The order of the levels of a three-quarter-power potential for strangeonium

In the continuum in three dimensions, H = −2∇² + V(r), in GeV and GeV⁻¹, for two quarks of mass 0.5, with V(r) = −0.6/r^(3/4) + 0.3r^(3/4). A level's label starts with its number of radial nodes plus one. In what order do the lowest levels come, and how short a proof does each step have?

Bounds are rounded outwards (lower ones down, upper ones up), and each staircase's heights away from the curve that it bounds, sometimes with an extra margin. Gaps between levels come from the printed numbers.

At a fixed energy ε, w = √r times the radial function obeys w″ = Qw in the variable ln r, with Q = (ℓ + ½)² + 0.5r²(V − ε). By Sturm's theorem its zeros count the sector's levels below ε, and raising Q can only remove zeros. So a staircase above Q can prove that one level is below ε, and a staircase below Q that the next is above. The table lists consecutive levels from a validated integration, with the running number of states, not counting spin. It then gives the uncertified kinetic energy, the gap to the next level, between the middles of their intervals and relative to the lower one's kinetic energy, a separating ε, and the fewest steps found for the two staircases, with at most 60 each and round radii.

level | E between | states | ⟨T⟩ | gap | ε | steps
1s | 0.7745 and 0.7746 | 1 | 0.376 | 125% | 1.1 | 5 + 4
1p | 1.2446 and 1.2447 | 4 | 0.447 | 52% | 1.36 | 9 + 13
2s | 1.4754 and 1.4755 | 5 | 0.512 | 23% | 1.53 | 33 + 8
1d | 1.5915 and 1.5916 | 10 | 0.519 | 38% | 1.69 | 9 + 12
2p | 1.7866 and 1.7867 | 13 | 0.572 | 17% | 1.85 | 24 + 14
1f | 1.8821 and 1.8822 | 20 | 0.585 | 16% | 1.91 | 23 + 35
3s | 1.9770 and 1.9771 | 21 | 0.627 | 12% | 2.03 | 49 + 54
2d | 2.0541 and 2.0542 | 26 | 0.632 | 13% | 2.1 | 29 + 10
1g | 2.1384 and 2.1385 | 35 | 0.646 | – | – | –

Three of these pairs of staircases are written out below. On a step of height ±k², let a be k times its length in ln r. Then y = w′/w becomes k(y + k tanh a)/(k + y tanh a) for +k², and k(y − k tan a)/(k + y tan a) for −k². A finite first step starts w at y = k, and the last step adds a zero if it's entered with y < −k. A wall is an infinitely high step, which starts w at zero or ends the count. Each row gives the radius where a step ends, its height (proved in interval arithmetic), a, the new y and the zeros so far. The proof itself uses unrounded a and y.

For 1p < 1.36, Q = 2.25 − 0.3r^(5/4) − 0.68r² + 0.15r^(11/4), and a staircase above Q must give at least one zero:
r | height | a | y | zeros
1.8 | 2.26 | – | 1.503 | 0
2.65 | 0.18 | 0.1641 | 0.9975 | 0
3.4 | −1.35 | 0.2896 | 0.5187 | 0
4.2 | −2.65 | 0.3440 | −0.05789 | 0
6.5 | −3.78 | 0.8491 | −2.346 | 0
7.7 | −0.8 | 0.1515 | −4.142 | 0
9.2 | 6.96 | 0.4696 | −9.557 | 0
13 | 53.48 | 2.528 | 8.048 | 1
∞ | wall | – | – | 1

For 2s > 1.36, Q = 0.01(25 − 30r^(5/4) − 68r² + 15r^(11/4)), and a staircase below Q must give at most one zero:
r | height | a | y | zeros
0.26 | 0.15 | – | 0.3873 | 0
0.54 | −0.06 | 0.1790 | 0.2667 | 0
0.77 | −0.3 | 0.1943 | 0.1450 | 0
1.05 | −0.65 | 0.2501 | −0.05827 | 0
1.35 | −1.09 | 0.2624 | −0.3438 | 0
1.65 | −1.57 | 0.2514 | −0.7162 | 0
2.05 | −2.27 | 0.3270 | −1.463 | 0
2.7 | −3.45 | 0.5116 | −4.493 | 0
7.3 | −6.56 | 2.547 | −1.264 | 1
8.3 | −4.09 | 0.2596 | −2.160 | 1
9.6 | −0.3 | 0.07970 | −3.218 | 1
11.5 | 7.9 | 0.5076 | −4.098 | 1
∞ | 27.84 | – | k ≈ 5.276 | 1

For 1d < 1.69, Q = 6.25 − 0.3r^(5/4) − 0.845r² + 0.15r^(11/4), and a staircase above Q must give at least one zero:
r | height | a | y | zeros
2.75 | 6.26 | – | 2.502 | 0
3.8 | 1.22 | 0.3572 | 1.622 | 0
4.7 | −1.64 | 0.2722 | 0.9340 | 0
5.7 | −3.91 | 0.3814 | 0.1184 | 0
8.2 | −5.85 | 0.8796 | −2.648 | 0
9.4 | −2.19 | 0.2021 | −4.660 | 0
11 | 7.63 | 0.4342 | −11.38 | 0
14.5 | 54.45 | 2.038 | 8.654 | 1
∞ | wall | – | – | 1

For 2p > 1.69, Q = 2.25 − 0.3r^(5/4) − 0.845r² + 0.15r^(11/4), and a staircase below Q must give at most one zero:
r | height | a | y | zeros
1.2 | 0.9 | – | 0.9487 | 0
1.7 | −0.2 | 0.1558 | 0.6589 | 0
2.1 | −1.1 | 0.2216 | 0.3702 | 0
2.45 | −2 | 0.2180 | 0.05381 | 0
2.9 | −3.2 | 0.3016 | −0.4981 | 0
3.4 | −4.6 | 0.3412 | −1.373 | 0
4.2 | −6.7 | 0.5470 | −4.356 | 0
8.9 | −11 | 2.491 | −0.9146 | 1
9.9 | −8.1 | 0.3031 | −2.006 | 1
11 | −3.8 | 0.2054 | −3.070 | 1
12.5 | 3.6 | 0.2425 | −4.259 | 1
∞ | 18.9 | – | k ≈ 4.347 | 1

For 2p < 1.85, Q = 0.025(90 − 12r^(5/4) − 37r² + 6r^(11/4)), and a staircase above Q must give at least two zeros:
r | height | a | y | zeros
0.94 | 2.3 | – | 1.517 | 0
1.3 | 1.3 | 0.3697 | 1.306 | 0
1.6 | 0.6 | 0.1608 | 1.126 | 0
1.95 | −0.1 | 0.06256 | 0.9047 | 0
2.2 | −1 | 0.1206 | 0.7061 | 0
2.4 | −1.7 | 0.1134 | 0.5251 | 0
2.7 | −2.3 | 0.1786 | 0.2365 | 0
2.95 | −3.2 | 0.1584 | −0.04824 | 0
3.2 | −4 | 0.1627 | −0.3780 | 0
3.5 | −4.8 | 0.1963 | −0.8427 | 0
3.8 | −5.8 | 0.1981 | −1.426 | 0
4.2 | −6.8 | 0.2610 | −2.486 | 0
6.1 | −8.1 | 1.062 | 13.40 | 1
6.9 | −13.3 | 0.4494 | 4.199 | 1
8.7 | −14.7 | 0.8887 | −0.2223 | 1
9.4 | −13.2 | 0.2812 | −1.295 | 1
9.9 | −11.6 | 0.1765 | −2.040 | 1
10.5 | −8.9 | 0.1755 | −2.924 | 1
11 | −6 | 0.1140 | −3.712 | 1
12 | 1.7 | 0.1134 | −5.254 | 1
13 | 12.1 | 0.2784 | −7.304 | 1
14.5 | 33.7 | 0.6339 | −13.75 | 1
18.5 | 132.2 | 2.801 | 12.49 | 2
∞ | wall | – | – | 2

For 1f > 1.85, Q = 0.025(490 − 12r^(5/4) − 37r² + 6r^(11/4)), and a staircase below Q must give no zeros:
r | height | a | y | zeros
3.3 | 4.84 | – | 2.200 | 0
4 | 2.54 | 0.3066 | 1.896 | 0
4.6 | 0.62 | 0.1100 | 1.568 | 0
5.1 | −0.87 | 0.09624 | 1.272 | 0
5.6 | −2.22 | 0.1394 | 0.9491 | 0
6.1 | −3.39 | 0.1575 | 0.6071 | 0
6.7 | −4.47 | 0.1984 | 0.1722 | 0
9.1 | −5.35 | 0.7082 | −1.700 | 0
9.8 | −4.01 | 0.1484 | −2.290 | 0
10.5 | −2 | 0.09757 | −2.886 | 0
11.5 | 1.06 | 0.09366 | −3.779 | 0
12.5 | 7.44 | 0.2274 | −4.592 | 0
14 | 16.47 | 0.4599 | −5.545 | 0
∞ | 35.61 | – | k ≈ 5.967 | 0